Pairing of 17 active spin-½ fermions in momentum shells of a periodic square: quasi-spin bounds

Above seven frozen levels, the model keeps four levels at ε = 0, 3, 6, 7 (in model units), with room for 8, 8, 4, 8 time-reversed pairs. Of the 17 spin-½ fermions, one in level 2 stays unpaired (seniority 1), and its fixed energy 3 is left out. With p_j pairs in level j, and S₊ = Σ S_j₊ creating a pair in any state,
H = 6 p₂ + 12 p₃ + 14 p₄ − G S₊S₋, G = 0.4.
Bound the lowest energy E in this sector.

Bounds are rounded outwards (lower ones down, upper ones up), and the terms that go into them to the safe side. Gaps come from the printed numbers, unless stated otherwise.

Blocking leaves Ω = 8, 7, 4, 8 places for 8 pairs. The levels are quasi-spins 4, 7/2, 2, 4, with S_j₊S_j₋ = p_j(Ω_j − p_j + 1). The Fermi sea p = (8, 0, 0, 0) gives E ≤ 0 − 0.4·(8·1) = −3.2. The total quasi-spin is ≤ 27/2, so its Casimir gives S₊S₋ ≤ 8·20 = 160 and E ≥ 0 − 0.4·160 = −64. The state φ that attains 160 fills each level to 8/27, and has energy (8/27)·202 − 64 ≤ −4.14.

Pair vibrations (RPA). Close the lowest level, with eight pairs and energy 0. Let b = S_j₋/√Ω_j above and S_j₊/√Ω_j below. Then b†b is at most the number of excitations and [b, b†] ≤ 1, so Bogoliubov's sum of squares for true bosons, if stable, still bounds H from below. Give the bosons the coupling 0.16, and bound the other 0.24 of G by the Casimir. The modes solve
8/z + 7/(6 − z) + 4/(12 − z) + 8/(14 − z) = 1/0.16.
At z = 2.629 the left side is at most 3.04299 + 2.07654 + 0.42685 + 0.70355 < 1/0.16, so this chemical potential is stable, and the root below that is ≤ 2.629. Its shift from the closed level gives the zero-point energy, so E ≥ 0 − (2.629 − 0) − 0.24·160 ≥ −41.03.

Cauchy–Schwarz. With weights w = 0.36, 0.28, 0.13, 0.23 of sum 1, S₊S₋ ≤ Σ S_j₊S_j₋/w_j, so H ≥ Σ f_j(p_j) with convex f_j:
f₁ = −(0.4/0.36) p(9 − p), increments −8.89, −6.67, −4.44, −2.22, 0, 2.22, 4.44, 6.67
f₂ = 6 p − (0.4/0.28) p(8 − p), increments −4.00, −1.14, 1.71, 4.57, 7.43, 10.29, 13.14
f₃ = 12 p − (0.4/0.13) p(5 − p), increments −0.31, 5.85, 12.00, 18.15
f₄ = 14 p − (0.4/0.23) p(9 − p), increments 0.09, 3.57, 7.04, 10.52, 14.00, 17.48, 20.96, 24.43
The 8 smallest increments end at 0 (next: 0.09) and give p = (5, 2, 1, 0), so E ≥ −22.223 − 5.143 − 0.308 + 0 ≥ −27.68.

Barta. No off-diagonal element of H is positive, so E is at least the least local energy Hψ/ψ of any ψ > 0. With the amplitude Π x_j^p_j on each placement of the 8 pairs, Hψ/ψ = Σ 2ε_j p_j − G[8 + (Σ p_j/x_j)(Σ (Ω_j − p_j) x_j)]. For x = 1, 0.502, 0.337, 0.304, the five lowest of the 144 fillings p and the highest are
(0, 0, 4, 4): 104 − 0.4·(8 + 25.0274·12.73) ≥ −26.64
(0, 0, 3, 5): 106 − 0.4·(8 + 25.35·12.763) ≥ −26.62
(0, 7, 1, 0): 54 − 0.4·(8 + 16.912·11.443) ≥ −26.61
(0, 0, 2, 6): 108 − 0.4·(8 + 25.672·12.796) ≥ −26.60
(0, 0, 0, 8): 112 − 0.4·(8 + 26.3158·12.862) ≥ −26.59
(4, 0, 0, 4): 56 − 0.4·(8 + 17.158·10.078) ≥ −16.37
So E ≥ −26.64.

Two-level pieces. Write H as a sum of three pieces, each with one step of the spectrum and a share of G, so that E is at least the sum of their minima. With q pairs above level k, a piece is tridiagonal in q, for two quasi-spins that Perron–Frobenius makes maximal.
k | piece | quasi-spins | q | lowest ≥
1 | 6 q − 0.216 S₊S₋ | 4, 19/2 | 0 to 8 | −9.388
2 | 6 q − 0.16 S₊S₋ | 15/2, 6 | 0 to 8 | −14.284
3 | 2 q − 0.024 S₊S₋ | 19/2, 4 | 0 to 8 | −2.529
Summing all three, E ≥ −26.21.

The projected BCS state (S₁₊ + 0.5 S₂₊ + 0.3 S₃₊ + 0.26 S₄₊)⁸|blocked⟩/8! has a squared norm of about 375, the t⁸ coefficient of (1 + t)⁸ (1 + 0.25 t)⁷ (1 + 0.09 t)⁴ (1 + 0.0676 t)⁸. It has ⟨p⟩ ≈ 4.94, 1.90, 0.458, 0.705 and, from unrounded values, Σ 2ε_j⟨p_j⟩ ≤ 26.7517 and ⟨S₊S₋⟩ ≥ 120.5835, so E ≤ 26.7517 − 0.4·120.5835 ≤ −21.481. Barta's least and greatest local energies Hψ/ψ for a converged ψ > 0 (144 components, 20 ms) give −21.517 ≤ E ≤ −21.516, with ⟨p⟩ ≈ 4.96, 1.90, 0.444, 0.691. That upper bound is a gain of 18.316 on the sea, of which this projected state misses 0.19%.

The column G = 0.4 gives the gap from each lower bound above to −21.516, as a share of that gain. The other two use their own gains, and retuned, unrounded bounds.
method | G = 0.1 | G = 0.4 | G = 1.6 | time
Casimir | 6310% | 232% | 29% | <1 ms
bosons | 6.4% | 107% | 17% | 70 ms
Cauchy–Schwarz | 0.92% | 34% | 20% | 60 ms
Barta | 508% | 28% | 0.85% | 30 ms
two-level pieces | 98% | 26% | 0.81% | 30 ms